Sturmian bounds for H₇⁶⁺ as a piece of the simple cubic lattice

Nuclei 1–7, each of charge 1, are fixed at (0,0,0), (0,0,1), (0,1,1), (1,0,0), (1,1,1), (2,0,0) and (2,1,1), in units of 2.5. An electron in ℝ³, at distances r₁, …, r₇ from them, has H = −½Δ − 1/r₁ − … − 1/r₇ in atomic units. We enclose its ground energy E.

Bounds are rounded outwards (lower ones down, upper ones up), and the ratios Mv/v up for E's lower bound and down for its upper one. Gaps and percentages of −E come from the printed bounds.

The point group Cs makes the sites within {1,3}, {4,5} and {6,7} equivalent. The table gives the distances Rᵢⱼ, the potential of the other charges Zⱼ, and ⟨H⟩ (rounded up) in each nucleus's own 1s orbital. Distances, overlaps and matrices are shown rounded, but used unrounded.
site | to 1 | to 2 | to 3 | to 4 | to 5 | to 6 | to 7 | Σ Zⱼ/Rᵢⱼ | 1s energy
1 | 0 | 2.5 | 3.54 | 2.5 | 4.33 | 5 | 6.12 | 1.68 | −2.15
2 | 2.5 | 0 | 2.5 | 3.54 | 3.54 | 5.59 | 5.59 | 1.72 | −2.20
4 | 2.5 | 3.54 | 4.33 | 0 | 3.54 | 2.5 | 4.33 | 1.83 | −2.30
6 | 5 | 5.59 | 6.12 | 2.5 | 4.33 | 0 | 3.54 | 1.46 | −1.94
Site 4 gives E ≤ −2.30, and merging all 7 units of charge gives E ≥ −24.5.

In the inner product of −½Δ + k²/2, k/rᵢ = Σₙ Pᵢₙ/n, where Pᵢₙ projects on the n² Sturmians of shell n about site i (hydrogen orbitals, all with exponent k). So H ≥ −k²/2 exactly when K = Σ ZᵢPᵢₙ/n is at most k (Birman–Schwinger). Past shell N, replacing 1/n by 1/(N+1) raises K and gives a lower bound on E, while replacing it by 0 gives an upper bound. As Σₙ Pᵢₙ = 1, either leaves a finite matrix.

For N = 1, K ≤ 3.5 + ½Σ ZᵢPᵢ₁, and that sum's nonzero eigenvalues are those of Mᵢⱼ = S(Rᵢⱼ)Zⱼ, with the overlap S(R) = (1+kR)e^(−kR). For a positive v, the top one lies between the least and greatest (Mv)ᵢ/vᵢ (Collatz–Wielandt). At k = 4.1, S(2.5) = 0.00040 and the rest are under 0.0005. With v = 1 the greatest ratio is 1.001. So K ≤ 3.5 + 1.001/2 ≤ 4.1, and E ≥ −8.405.
For the upper bound, K ≥ Σ ZᵢPᵢ₁. At k = 1.35, S(2.5) = 0.150, S(3.54) = 0.049, S(4.33) = 0.020, S(5) = 0.0091, S(5.59) = 0.0045 and S(6.12) = 0.0024. Here are M, with its columns summed over equivalent sites, and a v:
M | 1,3 | 2 | 4,5 | 6,7 | v | Mv/v
1 | 1.049 | 0.150 | 0.170 | 0.011 | 2 | 1.373
2 | 0.299 | 1 | 0.098 | 0.009 | 2 | 1.401
4 | 0.170 | 0.049 | 1.049 | 0.170 | 2 | 1.351
6 | 0.011 | 0.005 | 0.170 | 1.049 | 1 | 1.419
So K reaches 1.351 ≥ 1.35, and E ≤ −0.91125.

More shells, with k tuned, give these bounds in interval arithmetic. Only functions invariant under Cs are needed, as the ground state is positive.
N | functions | tail 7/(N+1) | lower | upper | gap/(−E) | time
1 | 4 | 7/2 | −8.01 | −0.93 | 282% | 40 ms
2 | 19 | 7/3 | −4.52 | −1.31 | 128% | 40 ms
3 | 52 | 7/4 | −3.24 | −1.74 | 60% | 40 ms
4 | 110 | 7/5 | −2.77 | −2.08 | 27% | 60 ms
6 | 329 | 1 | −2.57 | −2.41 | 6.4% | 0.2 s
8 | 732 | 7/9 | −2.533 | −2.493 | 1.6% | 1.2 s
11 | 1804 | 7/12 | −2.524 | −2.510 | 0.56% | 6.0 s
From N = 6 to 11 the gap falls like N^−4.0. The upper bound passes site 4's −2.30 by N = 6. An uncertified Ritz calculation in 337 Gaussians gives −2.519.

A cut only misprices the weight beyond it. Here, uncertified, are the N = 11 trial state's weights ⟨Pᵢₙ⟩ in percent, the Gaussians' ⟨1/rᵢ⟩ = −∂E/∂Zᵢ, and the same derivative of the N = 2 lower bound.
site | n=1 | 2 | 3 | 4 | 5 | 6 | 7 | n>7 | ⟨1/rᵢ⟩ | at N=2
1 | 8.0 | 15.1 | 23.7 | 24.4 | 15.4 | 6.9 | 3.0 | 3.5 | 0.454 | 1.41
2 | 10.6 | 17.7 | 24.4 | 23.1 | 13.9 | 5.7 | 1.8 | 2.8 | 0.496 | 1.48
4 | 13.3 | 16.6 | 20.2 | 22.3 | 16.8 | 6.5 | 1.5 | 2.8 | 0.507 | 1.25
6 | 0.7 | 2.4 | 7.6 | 16.0 | 21.8 | 21.2 | 15.7 | 14.6 | 0.260 | 1.05
So ⟨−½Δ⟩ ≈ −2.519 + 2×0.454 + 0.496 + 2×0.507 + 2×0.260 ≈ 0.42. Cutting only some sites from 8 shells to 2 drops the lower bound from −2.533 to −3.058 for {6,7} (21% of −E), −2.839 for {1,3} (12%), −2.811 for {4,5} (11%) and −2.652 for {2} (4.7%).

Taking one nucleus away, with the others fixed, releases its repulsion less the rise in E:
removed | N | new E | repulsion lost | net energy released
1 | 7 | [−2.203, −2.150] | [1.677, 1.678] | [1.303, 1.371]
2 | 15 | [−2.1589, −2.1537] | [1.723, 1.724] | [1.352, 1.373]
4 | 7 | [−2.190, −2.118] | [1.827, 1.828] | [1.421, 1.508]
6 | 7 | [−2.303, −2.251] | [1.455, 1.456] | [1.182, 1.249]
Losing nucleus 4 provably releases most among these.